Charge transfer with three strictly correlated electrons on 10 sites of a simple cubic lattice

A finite lattice model has three electrons, at most one per site. The sites are A (0,0,0), B (0,1,0), C (1,1,0), D (0,2,0), E (1,2,0), F (1,0,1), G (0,1,1), H (1,1,1), J (0,2,1), K (1,2,1). The softened Coulomb pair energy 180/(r + 2) is rounded to w = 60, 53, 48, 45, 42, 40 at squared distances r² = 1, 2, 3, 4, 5, 6. For 0 ≤ x ≤ 0.5 the mean occupations are ρ = A 0.5 − x, B 0.45, C 0.05 + x, D 0.55 − x, E x, F 0.3, G 0.35, H 0.25, J 0.4, K 0.15. A plan is a mixture of configurations (lists of occupied sites) with these means, and V(x) is the least mean repulsion of any plan.

The pair energies are
   B  C  D  E  F  G  H  J  K
A 60 53 45 42 53 53 48 42 40
B    60 60 53 48 60 53 53 48
C       53 60 53 53 60 48 53
D          60 40 53 48 60 53
E             42 48 53 53 60
F                53 60 42 45
G                   60 60 53
H                      53 60
J                         60

Lower bounds. For a potential u on the sites, let c be the least of repulsion minus summed u over the 120 configurations. Averaging over a plan gives V(x) ≥ c + Σ u_i ρ_i(x), a line of slope u_C + u_E − u_A − u_D. Each u below is optimal at the stated x, and a configuration that attains c is in brackets.
1. At x = 0, u = (6, 25, 14, 22, 13, 0, 26, 16, 21, 13) has c = 151 − 54 = 97 (ADG) and Σuρ = 50.5 − x, so V ≥ 147.5 − x.
2. At x = 0.5, u = (0, 18, 18, 10, 12, 0, 18, 16, 12, 10) has c = 143 − 30 = 113 (ACJ) and Σuρ = 31.1 + 20x, so V ≥ 144.1 + 20x.
3. Lines 1 and 2 cross at x ≈ 0.16, where u = (0, 18, 14, 14, 12, 0, 20, 16, 14, 12) has c = 141 − 30 = 111 (ADH) and Σuρ = 34.9 + 12x, so V ≥ 145.9 + 12x.
4. Lines 1 and 3 cross at x ≈ 0.12, where u = (5, 23, 13, 20, 12, 0, 25, 15, 19, 12) has c = 151 − 50 = 101 (ADG) and Σuρ = 46.4, so V ≥ 147.4.
5. Lines 2 and 3 cross at x ≈ 0.23, where u = (0, 17, 17, 10, 11, 0, 17, 16, 11, 9) has c = 143 − 28 = 115 (ACJ) and Σuρ = 29.7 + 18x, so V ≥ 144.7 + 18x.

Upper bounds. At both ends, and wherever the highest line changes, a plan attains it:
x = 0: 0.3 BFJ + 0.25 ADG + 0.15 ADH + 0.1 ADK + 0.1 BHJ + 0.05 BGK + 0.05 CDG costs 0.3·143 + 0.25·151 + 0.15·141 + 0.1·138 + 0.1·159 + 0.05·161 + 0.05·159 = 147.5.
Lines 1 and 4, x = 0.1: 0.3 BFJ + 0.25 ADH + 0.15 BGK + 0.15 CDG + 0.1 AEJ + 0.05 ADG costs 0.3·143 + 0.25·141 + 0.15·161 + 0.15·159 + 0.1·137 + 0.05·151 = 147.4.
Lines 4 and 3, x = 1.5/12 = 0.125: 0.3 BFJ + 0.25 ADH + 0.175 CDG + 0.15 BGK + 0.1 AEJ + 0.025 AEG costs 0.3·143 + 0.25·141 + 0.175·159 + 0.15·161 + 0.1·137 + 0.025·143 = 147.4.
Lines 3 and 5, x = 1.2/6 = 0.2: 0.25 CDG + 0.15 BFJ + 0.15 BFK + 0.15 BHJ + 0.1 ADH + 0.1 AEG + 0.1 AEJ costs 0.25·159 + 0.15·143 + 0.15·141 + 0.15·159 + 0.1·141 + 0.1·143 + 0.1·137 = 148.3.
Lines 5 and 2, x = 0.6/2 = 0.3: 0.25 CDG + 0.2 BHJ + 0.15 BFK + 0.1 ACJ + 0.1 AEG + 0.1 EFJ + 0.05 BEF + 0.05 BEH costs 0.25·159 + 0.2·159 + 0.15·141 + 0.1·143 + 0.1·143 + 0.1·137 + 0.05·143 + 0.05·159 = 150.1.
x = 0.5: 0.25 BEH + 0.2 BCJ + 0.15 CGK + 0.1 CFJ + 0.1 EFG + 0.1 EFJ + 0.05 CDG + 0.05 CEG costs 0.25·159 + 0.2·161 + 0.15·159 + 0.1·143 + 0.1·143 + 0.1·137 + 0.05·159 + 0.05·161 = 154.1.
Mixing neighbouring plans attains it in between, so V is exact throughout. Its greatest sag below its end-to-end chord is 1.84, and relative to that the largest gap was 27% with 2 lines and 8.2% with 3 or 4.

At a kink two potentials are optimal, so their difference stops a combination of counts n from fluctuating:
x | slope | in every optimal plan
0.1 | −1 → 0 | n(F) − n(BDJ) = −1
0.125 | 0 → 12 | 6n(CH) + 5n(EFK) − n(D) = 5, and also n(ABDGJ) = 2
0.2 | 12 → 18 | 6n(C) + 3n(AFH) + 2n(BE) − n(D) = 5
0.3 | 18 → 20 | n(ADFH) = 1
For any bias b between 0 and 12, V(x) − bx is least at x = 0.125.